Exactly solvable pieces for the mixed-spin (3/2, 1) Heisenberg model on the two-sublattice hyperhoneycomb lattice, J = (1, 1/2)

Spins 3/2 (A sites) and 1 (B sites) sit on the infinite hyperhoneycomb lattice (the three-coordinated net (10,3)-b). Its 3D cell has four sites (A1, A2, B1, B2), and B1(0,1,0) is B1 shifted by (0,1,0) cells. Each cell's six bonds form two symmetry classes:
class 1, J₁ = 1: A1–B2, A2–B1 (making dimers)
class 2, J₂ = 1/2: A1–B1, A1–B1(0,1,0), A2–B2(0,0,−1), A2–B2(1,0,−1) (making chains)
H = Σ J Sᵢ·Sⱼ counts each bond once, with ħ = 1. Bound the ground-state energy per site, e.

Decimal bounds are rounded outwards (lower ones down, upper ones up). Gaps and percentages come from the printed numbers.

Let cₖ be the mean of ⟨S·S⟩ over class k. The classes have 1/2 and 1 bonds per site, so e = (1/2)c₁ + (1/2)c₂. An operator inequality on a small piece, averaged over its symmetry copies, constrains c₁ and c₂ in any state. Minimizing e under such constraints gives a lower bound. A piece's sites are numbered as listed, and a sum of spins shares its letter with its quantum number.

Single bonds allow −5/2 ≤ c₁, c₂ ≤ 3/2 for spins 1 and 3/2, so e ≥ −5/2, with the optimum c = (−5/2, −5/2).

Stars.
(a) On the two-arm star {B1, A1, A2}, K = S₂+S₃ and T = S₁+K give S₁·K = (1/2)T(T+1) − (1/2)K(K+1) − 1, with minimum −4 at (K, T) = (3, 2) (next −3 at (2, 1), then −2 at (1, 0)). Its bonds 1–3 (class 1) and 1–2 (class 2) give c₁ + c₂ ≥ −4, which the last optimum's −5 violates.
By (a), e = (1/2)(c₁ + c₂) ≥ −2, now at c = (−5/2, −3/2).

Trial states give upper bounds.
Put B1 and B2 down and A1 and A2 up in every cell. Then 2 of 2 and 4 of 4 bonds are antiparallel, so c = (−3/2, −3/2) and e ≤ −3/2 = −1.5.
On each antiparallel bond, with i up and j down, now apply exp(−2iθ SˣᵢSʸⱼ), and write s = sin θ, u = cos θ. These gates commute, and a partner of spin S shortens a site's mean spin by u^(2S). Summing 2S over a site's partners gives m = 6 (A1, A2) and 9 (B1, B2). With g = uᵐ⁻¹, a gated bond's ⟨S·S⟩ is multiplied by gᵢgⱼ + s(gᵢ + gⱼ):
  c₁ = −(3/2)u¹³ − (3/2)su⁵ − (3/2)su⁸
  c₂ = −(3/2)u¹³ − (3/2)su⁵ − (3/2)su⁸
At s = 0.14, c ≈ (−1.71278, −1.71278) and e ≤ −1.7127.
Or isolate the bonds {B2, A1} and {B1, A2}, repeated in every cell. Rotation-averaged ground states make all other bonds vanish. So e ≤ (−2 × 5/2)/4 = −5/4 = −1.25.

Each row keeps the pieces above it, except in the last column. Gaps run from the exact fractions above to the −1.7127 of the gated state, relative to its magnitude.
pieces added | inequalities kept for these pieces (the strongest for each left side) | e ≥ | gap | e ≥ from these and single bonds
single bonds | 4 | −2.5000 | 46% | −2.5000
stars | 3 | −2.0000 | 17% | −2.0000
Of the inequalities kept in all rows together, two aren't printed above, as no bound in the table needs them.

So −2.0000 ≤ e ≤ −1.7127. With e ≤ −1.7127, the inequalities above force c₁ ≤ −0.925; c₂ ≤ −0.925.

Varying J₂ alone also uses:
  2c₂ ≥ −4, from equal weights on the two-arm star {B1, A1, A1(0,−1,0)}
  c₁ + 2c₂ ≥ −11/2, from equal weights on the three-arm star {B1, A1, A2, A1(0,−1,0)}
The bound is then a broken line:
J₂ | optimal c | e ≥
0 to 1 | (−5/2, −3/2) | −5/4 − (3/2)J₂
1 to 2 | (−3/2, −2) | −3/4 − 2J₂